Jaynes–Cummings–Hubbard model on the square tube at filling 2

Each site of the infinite square tube (four legs, joined by a ring of rungs at every step) holds any number of photons a, and one two-level atom with lowering operator σ, so that n = a†a + σ†σ counts excitations. A site has 2 leg bonds and 2 rung bonds.
H = −Σ_leg K_ij − 3 Σ_rung K_ij + Σ u_i, with K_ij = a_i†a_j + h.c. and u = −200(a†σ + σ†a).
Bound e, the lowest energy per site at mean density ⟨n⟩ = 2.

Bounds and percentage ranges are rounded outwards (lower ends down, upper ends up), and the tail's coefficients down. Gaps and other percentages come from the printed numbers.

Anderson's bound writes H as a sum of overlapping cluster Hamiltonians h, each at least its lowest level. A chemical potential handles the density: replacing u by v = u + 80n shifts e by 160. Each h conserves N = Σ n, so small N can be diagonalized (levels at or near the minimum are rounded down, to certified floors). For the tail of large N, h is bounded by a sum of one-site floors, since ±K_ij ≤ n_i + n_j, and a tangent to the lower polariton, −200√n, gives u ≥ −825/4 − (1600/33)n.
A leg bond has h = −K₁₂ + (1/8)(v₁ + v₂). For N = 0…6 the lowest levels are 0, −15.505, −30.099, −31.882, −32.4777, −31.884, −30.49. For whole n the floor is (97/33)n − 25.782 ≥ 2.9n − 25.782 on each end, so h ≥ 2.9N − 51.564, which is at least −31.264 from N = 7 on.
A rung bond has 3 times the h of a leg bond.
So e ≥ −160 − 32.4777 − 97.4331 ≥ −289.911.

For the star of bonds around a site, let h be 0.47u + 37.4n at the centre, plus the mean of 0.25u + 20.1n − K over its 2 leg neighbours, plus the mean of 0.28u + 23.7n − 3K over its 2 rung neighbours. For N = 0…12 the lowest levels are 0, −56.644, −73.043, −89.197, −104.179, −119.123, −123.116, −124.824, −125.775, −126.2463, −126.197, −125.454, −124.165, and none is below −122.459 from there to N = 23. For whole n the floor is 10.612n − 96.9375 ≥ 3.4n − 96.9375 on the centre, 3.4893n − 25.782 ≥ 3.4n − 25.782 on each of 2 tips and 3.5621n − 28.875 ≥ 3.4n − 28.875 on each of 2 tips, so h ≥ 3.4N − 206.26, which is at least −124.66 from N = 24 on. The stars add up to H with u replaced by u + 81.2n, so e ≥ −162.4 − 126.2463 ≥ −288.647.

Trial states bound e from above. The best Gutzwiller product of one-site states that was found has probabilities P(0), P(1), … ≈ <0.001, 0.215, 0.589, 0.178, 0.017, 0.001, <0.001, … with |⟨a⟩| = 1.06 and |⟨σ⟩| = 0.38. From its unrounded amplitudes, on-site energy −278.4377 and hopping −8.9608 give e ≤ −287.398. Products of clusters of 2 sites, holding 1/2 of the rung bonds, give −287.542. Matrix-product states of bond dimension 2, 4, 8 and 12 give −287.722, −287.819, −287.839 and −287.844.

In the table, a cluster's bonds first have equal weights within a class, each with its share of its ends. Then each u, n and bond gets its own weight. The chemical potential is optimized for every entry. Sectors up to the listed N are certified one by one, on symmetric states, which hold the lowest level by Perron–Frobenius. An asterisk means that the tail's floor is reached, so a higher N could do better. Gaps from the reweighted bounds to −287.844 are relative to T = 9.11, the size of the hopping energy in the matrix-product state.
clusters | sites | N ≤ | states in the largest sector | e ≥ (equal) | e ≥ (reweighted) | gap | seconds
bonds | 2, 2 | 18 | 37 | −289.911 | −289.911 | 23% | 0.2
pairs of adjacent bonds of one class | 3, 3 | 17 | 596 | −289.035 | −288.972 | 12% | 3
4-rings | 4, 4 | 14 | 1869 | −288.628 | −288.628 | 8.6% | 1
stars | 5 | 22 | 86164 | −319.229* | −288.592* | 8.2% | 63

For the stars, leaving the weights of n or of u unoptimized gives −293.131 or −290.808. With all weights free, also making equivalent sites agree on every P(n) up to n = 5 gives −288.356. Thus −288.356 ≤ e ≤ −287.844, and the Gutzwiller bound is too high by 4.8% to 11% of T.

With the hopping scaled by s, using reweighted 4-rings:
s | e ≥ | Gutzwiller e ≤
1/4 | −283.233 | −282.842
1/2 | −284.467 | −283.497
3/4 | −286.374 | −285.263
5/4 | −291.053 | −289.709
3/2 | −293.578 | −292.124
2 | −298.807 | −297.148
As e is concave in s, the true hopping energy at s = 1 is at least (−298.807 + 287.844)/1 = −10.963 and at most (−287.844 + 284.467)/0.5 = −6.754.